Casimir bounds for Fe₈ as an 8-site fragment of the face-centred cubic lattice

Sites 1, 4 are Fe²⁺ (s = 2); sites 2, 3, 5, 6, 7, 8 are Fe³⁺ (s = 5/2). H = Σ J Sᵢ·Sⱼ over 11 bonds (model values, cm⁻¹):
J = 20 on 2–5, 5–7, 5–8
J = 10 on 3–6, 5–6, 6–7, 6–8, 7–8
J = 6 on 1–3, 3–4
J = 2 on 1–4
Bound E₀, the lowest of its 1,166,400 energies, by splitting H into solvable pieces.

Bounds are rounded outwards (lower ones down, upper ones up). Gaps, the slack and its shares come from the printed numbers.

If H is a sum of pieces, E₀ is at least the sum of their lowest eigenvalues. S(A) sums the spins on the sites A, so S(A)² = Σ s(s+1) + 2Σ Sᵢ·Sⱼ. Two such spins of sizes a and b, coupled to c (written a ⊗ b → c), have S(A)·S(B) = [c(c+1) − a(a+1) − b(b+1)]/2. Images are under the 4 symmetries generated by (7 8) and (1 4).

Minimizing each bond, E₀ ≥ −2×6×2×(5/2 + 1) − 2×2×(2 + 1) − 3×20×(5/2)×(5/2 + 1) − 5×10×(5/2)×(5/2 + 1) = −1058.5. That would need S₅·S(2,6,7,8) = −4×8.75 = −35, below its minimum −27.5.

A star is a site with some of its neighbours. A linear program shares the couplings among stars:
  10 S₅·S(2,6,7,8) ≥ −10×(5/2)×(10 + 1) = −275
  5 S₃·S(1,4,6) ≥ −5×(5/2)×(13/2 + 1) = −93.75
  10 S₅·S(2,7,8) ≥ −10×(5/2)×(15/2 + 1) = −212.5
  5 S₆·S(3,7,8) ≥ −5×(5/2)×(15/2 + 1) = −106.25
  S₁·S(3,4) ≥ −2×(9/2 + 1) = −11; likewise S₄·S(1,3)
  5 S₇·S(6,8) ≥ −5×(5/2)×(5 + 1) = −75; likewise S₈·S(6,7)
Pairs in several pieces get their full J: 5 + 1 = 6 on 1–3; 2×1 = 2 on 1–4; 2×10 = 20 on 2–5, 5–7; 2×5 = 10 on 3–6, 6–7, 7–8 (and pairs equivalent by symmetry). So E₀ ≥ −275 − 93.75 − 212.5 − 106.25 − 2×11 − 2×75 = −859.5. No weights do better: ⟨Sᵢ·Sⱼ⟩ = −5 on 1–3, 3–4; −6 on 1–4; −8.75 on 2–5, 3–6, 7–8; −6.25 on 5–6, 5–7, 5–8, 6–7, 6–8 obeys all such inequalities at this energy. But it makes S(5,6,7,8)² = 35 + 2×(−5×6.25 − 8.75) = −45, below its minimum 0.

Adding triangles and tetrahedra:
  5 S(5,6,7,8)² ≥ 0
  S(1,3,4)² ≥ (1/2)×(3/2) = 0.75
  4 S₃·S(1,6) ≥ −4×(5/2)×(9/2 + 1) = −55; likewise S₃·S(4,6)
  10 S₅·S(2,7) ≥ −10×(5/2)×(5 + 1) = −150; likewise S₅·S(2,8)
  2 S₃·S₆ ≥ −2×(5/2)×(5/2 + 1) = −17.5
Pairs in several pieces get their full J: 4 + 2 = 6 on 1–3; 2×10 = 20 on 2–5, 5–7; 2×4 + 2 = 10 on 3–6 (and pairs equivalent by symmetry). Subtract the squares' s(s+1) terms, 21×8.75 + 2×6 = 195.75. So E₀ ≥ 0.75 − 2×55 − 2×150 − 17.5 − 195.75 = −622.5. Bicliques such as S(5,6)·S(7,8) gain nothing.

S(A)², S(B)² and S(A)·S(B) commute, so mixed pieces are solvable too, bonded or not:
  −1.8 S₂·S(3,6,7,8) + 0.4 S(3,6,7,8)² is least at 5/2 ⊗ 5 → 15/2: −1.8×12.5 + 0.4×30 = −10.5
  10 S₅·S(2,6,7,8) + 2.1 S(2,6,7,8)² is least at 5/2 ⊗ 5 → 5/2: 10×(−15) + 2.1×30 = −87
  −2.4 S₂·S(6,7,8) + 0.9 S(6,7,8)² is least at 5/2 ⊗ 5/2 → 5: −2.4×6.25 + 0.9×8.75 = −7.125
  −1.8 S(2,3)·S(7,8) + 0.9 S(2,3)² + 0.2 S(7,8)² is least at 5 ⊗ 5 → 10: −1.8×25 + 0.9×30 + 0.2×30 = −12
  6 S₃·S(1,4,6) + S(1,4,6)² is least at 5/2 ⊗ 13/2 → 4: 6×(−18.75) + 48.75 = −63.75
  10 S₅·S(2,7,8) + 0.9 S(2,7,8)² is least at 5/2 ⊗ 15/2 → 5: 10×(−21.25) + 0.9×63.75 = −155.125
  3.2 S₆·S(3,7,8) + 0.5 S(3,7,8)² is least at 5/2 ⊗ 15/2 → 5: 3.2×(−21.25) + 0.5×63.75 = −36.125
  −2 S₁·S₆ ≥ −2×2×(5/2) = −10; likewise S₄·S₆
Pairs in several pieces get their full J: 2 − 2 = 0 on 1–6; 1.8 − 1.8 = 0 on 2–3; 2×10 = 20 on 2–5, 5–7; 4.2 − 1.8 − 2.4 = 0 on 2–6; 4.2 + 1.8 − 2×1.8 − 2.4 = 0 on 2–7; 6 + 3.2 + 0.8 = 10 on 3–6; 1 + 0.8 − 1.8 = 0 on 3–7; 4.2 + 3.2 + 1.8 + 0.8 = 10 on 6–7; 4.2 + 2×1.8 + 1 + 0.8 + 0.4 = 10 on 7–8 (and pairs equivalent by symmetry). Subtract the squares' s(s+1) terms, 20.1×8.75 + 2×6 = 187.875. So E₀ ≥ −10.5 − 87 − 7.125 − 12 − 63.75 − 155.125 − 36.125 − 2×10 − 187.875 = −579.5.

Any state's mean energy bounds E₀ from above. A collinear state with 2, 3, 7, 8 down frustrates 1–4, 5–6, 7–8 and gives −3×125 − 3×62.5 − 2×30 + 8 + 2×62.5 = −489.5. In a coupled state Sᵢ acts as gᵢS(A) (projection theorem), with g = 1 at first. Joining A to B adds the energy K times the product S(A)·S(B), where K = Σ J gᵢgⱼ over the bonds between them:
  Align S(1,4,6) to 13/2: g = 4/13 for s = 2 and 5/13 for s = 5/2, inner bonds 2×4 = 8.
  Align S(2,7,8) to 15/2: g = 1/3, inner bonds 10×6.25 = 62.5.
  S(2,7,8) with S₅, 15/2 ⊗ 5/2 → 5: product (30 − 63.75 − 8.75)/2 = −21.25, K = 3×20×(1/3) = 20, energy −425; g scales by (63.75 − 21.25)/30 = 17/12 and −5/12.
  S(1,4,6) with S₃, 13/2 ⊗ 5/2 → 4: product (20 − 48.75 − 8.75)/2 = −18.75, K = 2×6×(4/13) + 10×(5/13) = 98/13, energy −3675/26; g scales by (48.75 − 18.75)/20 = 3/2 and −1/2.
  S(1,3,4,6) with S(2,5,7,8), 4 ⊗ 5 → 1: product (2 − 20 − 30)/2 = −24, K = 10×(−5/12)×(15/26) + 2×10×(17/36)×(15/26) = 475/156, energy −950/13.
So E₀ ≤ 8 + 62.5 − 425 − 3675/26 − 950/13 = −7396/13, with S = 1.

method | certified E₀ | relative gap to −573.54
11 bonds | ≥ −1058.50 | 85%
+ 36 stars | ≥ −859.50 | 50%
+ 6 triangles and tetrahedra | ≥ −622.50 | 8.5%
+ 3 bicliques | ≥ −622.50 | 8.5%
9 pieces as above | ≥ −579.50 | 1.0%
SDP, ⟨O†O⟩ ≥ 0 for O linear in the spins (17 moments, <0.1 s) | ≥ −687.45 | 20%
SDP, O quadratic (201 moments, 0.1 s) | ≥ −573.92 | 0.066%
collinear | ≤ −489.50 | 15%
coupled | ≤ −568.92 | 0.81%
matrix-product state (28 multiplets kept, S = 1, 2 s) | ≤ −573.54 | 0

Uncertified ⟨Sᵢ·Sⱼ⟩, averaged over images, in the matrix-product state (coupled state in brackets): −5.80 (−5.77) on 1–3, 4.00 (4.00) on 1–4, −7.28 (−7.08) on 2–5, −7.04 (−7.21) on 3–6, 5.62 (5.77) on 5–6, −6.91 (−7.08) on 5–7, −6.91 (−6.54) on 6–7, 6.25 (6.25) on 7–8. The last split's slack, −573.54 + 579.5 = 5.96, divides among its pieces by how far their means in that state (from unrounded correlations) exceed their minima:
piece | mean | minimum | share with images
−2.4 S₂·S(6,7,8) + 0.9 S(6,7,8)² | −5.68 | −7.125 | 24%
10 S₅·S(2,6,7,8) + 2.1 S(2,6,7,8)² | −85.7 | −87 | 22%
10 S₅·S(2,7,8) + 0.9 S(2,7,8)² | −154.24 | −155.125 | 15%
−1.8 S(2,3)·S(7,8) + 0.9 S(2,3)² + 0.2 S(7,8)² | −11.14 | −12 | 14%
−1.8 S₂·S(3,6,7,8) + 0.4 S(3,6,7,8)² | −9.99 | −10.5 | 9%
−2 S₁·S₆ | −9.80 | −10 | 7%
3.2 S₆·S(3,7,8) + 0.5 S(3,7,8)² | −35.84 | −36.125 | 5%
6 S₃·S(1,4,6) + S(1,4,6)² | −63.48 | −63.75 | 5%
Rounding makes the shares total 101%.